An electron and a repulsive charge in a three-quarter disc with a Robin wall: Temple and Lehmann bounds

In effective atomic units, H = −½∇² + 1/r acts in the 2D continuum region r < 3, 0 < φ < 3π/2, with ∂ψ/∂r = −ψ at r = 3 and ψ = 0 on the flat part of the boundary. The wave function is regular at r = 0. Enclose E, the lowest level with the angular factor sin(2φ/3). Levels are counted within that sector.

Bounds, including intermediate ones, are rounded outwards (lower ones down, upper ones up). Gaps and percentages come from the printed numbers.

If E < ρ ≤ E₂, the second level, then (H − E)(H − ρ) ≥ 0. That gives Temple's E ≥ ⟨H⟩ − variance/(ρ − ⟨H⟩) whenever ⟨H⟩ < ρ. Since 1/r ≥ 1/3, and the second level without it is at least 1.614, E₂ ≥ 1.947. Rounding down, take ρ = 1.9.

The angular factor is an eigenfunction of the angular Laplacian with eigenvalue −4/9. Put r = 3x and write the radial function as r^(2/3) f(x). On 0 < x < 1,
  Hf = [−3x f″ − 7f′ + 18f]/(54x).
The measure is x^(7/3) dx, and f needs f′(1) = −(11/3)f(1). The first three basis functions are
  f₁ = 14 − 11x,  Hf₁ = (329/54)/x − 11/3
  f₂ = 17x − 14x²,  Hf₂ = −(119/54)/x + 293/27 − (14/3)x
  f₃ = 20x² − 17x³,  Hf₃ = −200/27 + (341/18)x − (17/3)x²
i, j | ⟨fᵢ, fⱼ⟩ | ⟨fᵢ, Hfⱼ⟩ | ⟨Hfᵢ, Hfⱼ⟩
1, 1 | 10827/1040 | 2693/260 | 247373/19440
1, 2 | 29349/3952 | 3447/520 | 1316849/252720
2, 2 | 19251/3344 | 6679/1235 | 1352957/252720
1, 3 | 108/19 | 37873/7904 | 841937/252720
2, 3 | 48627/10450 | 391291/86944 | 2836759/600210
3, 3 | 6021/1540 | 86079/20900 | 219926141/42254784

Alone, f₁ has ⟨H⟩ = 10772/10827 ≈ 0.995 and variance 0.2324. Subtracting 0.2324/0.905 ≈ 0.257 gives E ≥ 0.738.
The 2×2 secular equation ε² − 3.65427ε + 2.52511 ≈ 0 has roots 0.92530 and 2.7290 (rounded up), so E ≤ 0.92530. Lehmann's vector, which maximizes the Temple bound, is near
  f = f₁ + 3f₂ = 14 + 40x − 42x²,
  Hf = −(14/27)/x + 260/9 − 14x,
with ⟨H⟩ ≈ 0.92530 and variance 0.007013. Subtracting 0.007013/0.9747 ≈ 0.00720 gives E ≥ 0.91810.
The 3×3 secular equation ε³ − 9.202038ε² + 22.00322ε − 13.26479 ≈ 0 has roots 0.92419, 2.4723 and 5.8056 (rounded up), so E ≤ 0.92419. Lehmann's vector is near
  f = f₁ + 4f₂ − f₃ = 14 + 57x − 76x² + 17x³,
  Hf = −(49/18)/x + 1273/27 − (677/18)x + (17/3)x²,
with ⟨H⟩ ≈ 0.9249697 and variance 0.0041535. Subtracting 0.0041535/0.97503 ≈ 0.0042599 gives E ≥ 0.92070.

More polynomials close the gap, which is given relative to Δ = E₂ − E ≈ 1.51:
functions | Ritz upper | Temple with Ritz's vector | Lehmann lower | gap/Δ | seconds
1 | 1.00 | 0.73 | 0.73 | 0.18 | 0.001
2 | 0.9253 | 0.9180 | 0.9182 | 0.0047 | 0.003
3 | 0.9242 | 0.9183 | 0.9207 | 0.0023 | 0.003
4 | 0.9237395 | 0.9237261 | 0.9237296 | 6.6e-6 | 0.004
6 | 0.923738928 | 0.923738898 | 0.923738913 | 9.9e-9 | 0.006

The lower bound that each floor gives, with three functions (the last is min Hψ/ψ for a polynomial with one node):
floor | ρ | Lehmann
potential's minimum | 1.947 | 0.92092
local energy | 2.43 | 0.92295
At ρ = 1.9, raising the lower bound from 0.9207 to 0.923738913 closes 87% of the 3-function gap.

Local-energy bounds on the same level with ∂ψ/∂r = −σψ at r = 3:
σ | lower | upper
0 | 0.5841 | 0.5842
0.3 | 0.7212 | 0.7213
3 | 1.1386 | 1.1387
∞ (ψ = 0) | 1.3326 | 1.3327